Thermal correlation of the spin-½ XXZ model on the CdSO₄ net with two types of bond at T = 16

The infinite CdSO₄ net has sites A and B in each cell (x,y,z). With a bare letter meaning cell 0, the bonds of type 1 are the translates of A–A(0,1,0), A–B and B–B(1,0,0); those of type 2 are the translates of A–B(0,0,−1). Each site has Pauli matrices X, Y, Z, and H is the sum of −XᵢXⱼ − YᵢYⱼ − 3 ZᵢZⱼ over bonds of type 1 and −(1/4) XᵢXⱼ − (1/4) YᵢYⱼ − (3/4) ZᵢZⱼ over bonds of type 2. Bound ⟨Z₁Z₂⟩, where spin 1 is on A and spin 2 is on A(0,1,0), in any equilibrium state at temperature T = 16 that has all of H's symmetries.

Bounds are rounded outwards (lower ones down, upper ones up), unless marked "about". Gaps come from the printed numbers.

In equilibrium no local operator a can lower the free energy, which gives the energy–entropy balance ⟨a†[H,a]⟩/T ≥ ⟨a†a⟩ ln(⟨a†a⟩/⟨aa†⟩). The right side is convex, and so at least its tangent (1 + t)⟨a†a⟩ − c⟨aa†⟩ whenever c ≥ eᵗ.

Number the nearby sites 3 = A(0,−1,0), 4 = B, 5 = B(0,0,−1), 6 = A(0,2,0), 7 = B(0,1,0), 8 = B(0,1,−1). Then [H, X₁] = 2iZ₁Y₂ + 2iZ₁Y₃ − 6iY₁Z₂ − 6iY₁Z₃ + 2iZ₁Y₄ − 6iY₁Z₄ + (1/2)iZ₁Y₅ − (3/2)iY₁Z₅ and [H, Z₁] = 2iY₁X₂ + 2iY₁X₃ − 2iX₁Y₂ − 2iX₁Y₃ + 2iY₁X₄ − 2iX₁Y₄ + (1/2)iY₁X₅ − (1/2)iX₁Y₅, and so on. Symmetry, with complex conjugation, reduces the averages needed below to m₁ = ⟨Z₁Z₂⟩, m₂ = ⟨X₁X₂⟩, m₃ = ⟨X₁X₄⟩, m₄ = ⟨Z₁Z₄⟩, m₅ = ⟨X₁X₅⟩, m₆ = ⟨Z₁Z₅⟩, m₇ = ⟨Z₂Z₃⟩, m₈ = ⟨Z₂Z₄⟩, m₉ = ⟨Z₂Z₅⟩, m₁₀ = ⟨X₂X₃⟩, m₁₁ = ⟨X₂X₄⟩ and m₁₂ = ⟨X₂X₅⟩. Each inequality is scaled to whole numbers.

For a lower bound:
a = X₁X₂ − Y₁Y₂ has ⟨a†a⟩ = 2 + 2m₁, ⟨aa†⟩ = 2 + 2m₁ and ⟨a†[H,a]⟩ = 24m₁ + 8m₂ + 8m₃ + 24m₄ + 2m₅ + 6m₆ + 24m₇ + 24m₈ + 6m₉, and with t = 0, c = 1 gives 12m₁ + 4m₂ + 4m₃ + 12m₄ + m₅ + 3m₆ + 12m₇ + 12m₈ + 3m₉ ≥ 0.
a = X₂ − X₁ − iY₁Z₂ + iZ₁Y₂ has ⟨a†a⟩ = 4 − 4m₁ − 8m₂, ⟨aa†⟩ = 4 + 4m₁ and ⟨a†[H,a]⟩ = −32 + 56m₁ + 80m₂ + 16m₃ + 24m₄ + 4m₅ + 6m₆ − 24m₇ − 24m₈ − 6m₉ − 16m₁₀ − 16m₁₁ − 4m₁₂, and with t = 0, c = 1 gives −16 + 92m₁ + 104m₂ + 8m₃ + 12m₄ + 2m₅ + 3m₆ − 12m₇ − 12m₈ − 3m₉ − 8m₁₀ − 8m₁₁ − 2m₁₂ ≥ 0.
a = X₂ + X₁ + iY₁Z₂ + iZ₁Y₂ has ⟨a†a⟩ = 4 − 4m₁ + 8m₂, ⟨aa†⟩ = 4 + 4m₁ and ⟨a†[H,a]⟩ = −16 + 40m₁ − 16m₂ + 16m₃ + 24m₄ + 4m₅ + 6m₆ − 24m₇ − 24m₈ − 6m₉ + 16m₁₀ + 16m₁₁ + 4m₁₂, and with t = 1/2, c = 5/3 gives −8 + 364m₁ − 312m₂ + 24m₃ + 36m₄ + 6m₅ + 9m₆ − 36m₇ − 36m₈ − 9m₉ + 24m₁₀ + 24m₁₁ + 6m₁₂ ≥ 0.
The positive operator (1 − X₁X₅)(1 − Y₁Y₅) gives 1 − 2m₅ − m₆ ≥ 0.
The positive operator (1 − X₁X₄)(1 − Y₁Y₄) gives 1 − 2m₃ − m₄ ≥ 0.
Added with weights 23, 11, 4, 34, 136, these make −38 + 2744m₁ − 12m₂ + 4m₃ + 416m₄ + m₅ + 104m₆ + 8m₁₀ + 8m₁₁ + 2m₁₂ ≥ 0. As no m exceeds 1 in size, m₁ ≥ −517/2744, about −0.188.

For an upper bound:
a = X₁X₂ + Y₁Y₂ has ⟨a†a⟩ = 2 − 2m₁, ⟨aa†⟩ = 2 − 2m₁ and ⟨a†[H,a]⟩ = 24m₁ + 8m₂ + 8m₃ + 24m₄ + 2m₅ + 6m₆ − 24m₇ − 24m₈ − 6m₉, and with t = 0, c = 1 gives 12m₁ + 4m₂ + 4m₃ + 12m₄ + m₅ + 3m₆ − 12m₇ − 12m₈ − 3m₉ ≥ 0.
a = X₂ + X₁ − iY₁Z₂ − iZ₁Y₂ has ⟨a†a⟩ = 4 + 4m₁, ⟨aa†⟩ = 4 − 4m₁ + 8m₂ and ⟨a†[H,a]⟩ = 16 + 40m₁ + 16m₂ + 16m₃ + 24m₄ + 4m₅ + 6m₆ + 24m₇ + 24m₈ + 6m₉, and with t = 1, c = 11/4 gives 32 − 132m₁ + 184m₂ + 8m₃ + 12m₄ + 2m₅ + 3m₆ + 12m₇ + 12m₈ + 3m₉ ≥ 0.
a = X₂ − X₁ + iY₁Z₂ − iZ₁Y₂ has ⟨a†a⟩ = 4 + 4m₁, ⟨aa†⟩ = 4 − 4m₁ − 8m₂ and ⟨a†[H,a]⟩ = 32 + 56m₁ + 16m₂ + 16m₃ + 24m₄ + 4m₅ + 6m₆ + 24m₇ + 24m₈ + 6m₉, and with t = 3/2, c = 9/2 gives 80 − 196m₁ − 280m₂ + 8m₃ + 12m₄ + 2m₅ + 3m₆ + 12m₇ + 12m₈ + 3m₉ ≥ 0.
The positive operator (1 − X₁X₅)(1 − Y₁Y₅) gives 1 − 2m₅ − m₆ ≥ 0.
The positive operator (1 − X₁X₄)(1 − Y₁Y₄) gives 1 − 2m₃ − m₄ ≥ 0.
Added with weights 26, 16, 11, 39, 157, these make 1588 − 3956m₁ − 32m₂ + 6m₃ + 479m₄ + 2m₅ + 120m₆ + 12m₇ + 12m₈ + 3m₉ ≥ 0. As no m exceeds 1 in size, m₁ ≤ 49/86, about 0.570.

Imposing this for every a on k connected sites, at 12 equally spaced t up to ±0.6875, with stationarity and positive density matrices on k + 1 sites, is a semidefinite program. Gaps are relative to a 14-site cluster's uncertified 0.18.
k | shapes of k sites | unknown averages | m₁ ≥ | m₁ ≤ | gap | time
1 | 1 | 6 | −0.954 | 1.000 | 1086% | 0.1 s
2 | 3 | 14 | 0.035 | 0.430 | 219% | 0.4 s
3 | 4 | 179 | 0.102 | 0.332 | 128% | 7 s

At k = 3, the range is [−1.000, 1.000] without the balance inequalities, [0.096, 1.000] with only the negative t, [0.091, 0.334] with only the positive t, and [0.100, 0.355] with four t up to ±0.5625. Leaving out stationarity changes neither end by as much as 0.001. At other temperatures, with the t spaced to suit, it is [0.041, 0.053] at T = 64, [0.072, 0.118] at T = 32, [0.089, 0.829] at T = 8 and [0.0009, 1.000] at T = 4.